Bounds on the magnetization of the Kondo lattice model on the square lattice of coupled ladders at n = 1

Spin-½ electrons move on an infinite two-dimensional lattice with sites A and B in each cell. Each site i also has a localized spin ½, labelled i′. Each cell's bonds, with the far end's cell offset in brackets, are of three types:
  α (in ladders): A–B, with t = 1
  β (in ladders): A–A(0,1), B–B(0,1), with t = 1
  γ (between ladders): B–A(1,0), with t = 0.5
Each site has four bonds.

  H = −Σ_bonds t T_ij + Σ_sites J_K S_i·S_i′,

with T_ij = Σ_σ (c†_iσ c_jσ + h.c.) and S_i the spin at i. Here J_K = −8. There is n = 1 electron per site. Let m be twice the total Sᶻ per site, and e(m) the lowest energy per site at that m. How large can m be in a ground state, with and without a field term −b m?

Bounds are rounded outwards (lower ones down, upper ones up), and a tiny safety margin can shift even round values. Percentages come from the printed numbers, and the percentage of saturation is rounded up.

Lower bounds come from Anderson's argument. In a symmetry-averaged state equivalent terms have equal means, so one cell of H − 2bSᶻ has the same mean as any cluster operator h with the same total coefficient for each type of term. That mean is at least the lowest level of h over all particle numbers, or the sum of these if several clusters share h. All sites are equivalent. The coefficients are optimized on the sites A00 B00 A01 (I) and B00 B01 A10 (II), and then on B00 A01 B01 B02 A11, there with T_ij and S_i·S_j allowed on further pairs, in 7 s a point. Sites are named by position, so B10 is site B of cell (1,0). Upper bounds are from strips in matrix-product states of bond dimension up to 64. The gap between the two is given relative to the energy 0.621 that the lowest trial state gains over uncorrelated sites, filled at random so as to minimize just the on-site terms. These have energy −2.000.

At m = 1/2, with sites numbered from 1 as listed, the coefficients on three sites, at b = 0.05, round to
  h on I = −T_12 − 1.33 T_13 − 9.67 S_1·S_1′ − 0.08 S_2·S_2′ − 0.92 S_3·S_3′ − 0.09 Sᶻ_1 + 0.05 Sᶻ_2 − 0.09 Sᶻ_3 − 0.07 Sᶻ_1′ − 0.06 Sᶻ_3′.
  h on II = −0.67 T_12 − 0.5 T_13 − 4.83 S_1·S_1′ − 0.46 S_2·S_2′ − 0.04 S_3·S_3′ − 0.04 Sᶻ_1 − 0.05 Sᶻ_2 + 0.02 Sᶻ_3 − 0.04 Sᶻ_1′ − 0.03 Sᶻ_2′.
With 0, 1, 2, … electrons the lowest levels are about −0.07, −3.40, −4.52, −4.594, −4.52, −3.40, −0.07 on I; −0.04, −1.71, −2.266, −2.304, −2.266, −1.71, −0.04 on II. The proved minima give e ≥ [−4.5944 − 2.3044 + 0.05]/2 ≥ −3.425.

At m = 3/2, the coefficients on three sites, at b = 1.89, round to
  h on I = −T_12 − 1.3 T_13 − 7.25 S_1·S_1′ − 0.9 S_2·S_2′ − 2.36 S_3·S_3′ − 2 Sᶻ_1 − 1.42 Sᶻ_2 − 1.55 Sᶻ_3 − 3.43 Sᶻ_1′ − 0.43 Sᶻ_2′ − 1.11 Sᶻ_3′.
  h on II = −0.7 T_12 − 0.5 T_13 − 3.79 S_1·S_1′ − 1.34 S_2·S_2′ − 0.36 S_3·S_3′ − 1.04 Sᶻ_1 − 0.82 Sᶻ_2 − 0.73 Sᶻ_3 − 1.79 Sᶻ_1′ − 0.63 Sᶻ_2′ − 0.17 Sᶻ_3′.
The levels are about −2.49, −6.32, −7.45, −7.598, −7.45, −6.32, −2.49 on I; −1.30, −3.31, −3.89, −3.963, −3.89, −3.31, −1.30 on II. The proved minima give e ≥ [−7.5976 − 3.9629 + 1.89 × 3]/2 ≥ −2.946.

The table's other lower bounds, including all those on 5 sites, come from separate certificates that are not shown. Unless stated otherwise, what follows uses the better lower bound in each row. Full polarization is m = 2. Each certificate holds at every m, as a line of slope b below e(m).
m | lower bound, 3 sites | lower bound, 5 sites | upper bound | gap | the better bound's line
0 | −3.435 | −2.875 | −2.621 | 41% | −2.875
1/2 | −3.425 | −2.870 | −2.592 | 45% | −2.885 + 0.03m
1 | −3.372 | −2.849 | −2.531 | 51% | −2.911 + 0.062m
3/2 | −2.946 | −2.765 | −2.409 | 57% | −3.38 + 0.41m
The fully polarized state is a single product state, with e(2) = −2 exactly.

Without a field, no line may lie above a trial energy at the ground state's m. Here the state with m = 0 reaches −2.621, so m ≤ (−2.621 + 3.380)/0.41 ≤ 1.86. That is 93% of saturation at most. By convexity and spin reversal e(0) is the minimum, so full polarization costs at least −2.000 + 2.621 = 0.621 and at most −2.000 + 2.875 = 0.875 per site. To beat the state with m = 3/2, saturation needs b ≥ (−2.000 + 2.409)/0.5 ≥ 0.818.

In a field, m minimizes e − bm. A line a + sm and a trial value Φ of e − bm then require a + (s − b)m ≤ Φ.
  At b = 0.32 the state with m = 3/2 reaches −2.889, so m ≥ (−2.889 + 2.875)/(0 − 0.32) ≥ 0.04.
  At b = 0.08, 0.16 or 0.24 the table's lines give no useful limit on m.

Convexity also brackets the field that holds a given m between chords (lower limits under 0.01 are left out):
  m = 1/2: b ≤ (−2.409 + 2.870) ≤ 0.47
  m = 1: b ≤ (−2.000 + 2.849) ≤ 0.85
  m = 3/2: b ≤ (−2.000 + 2.765)/0.5 ≤ 1.53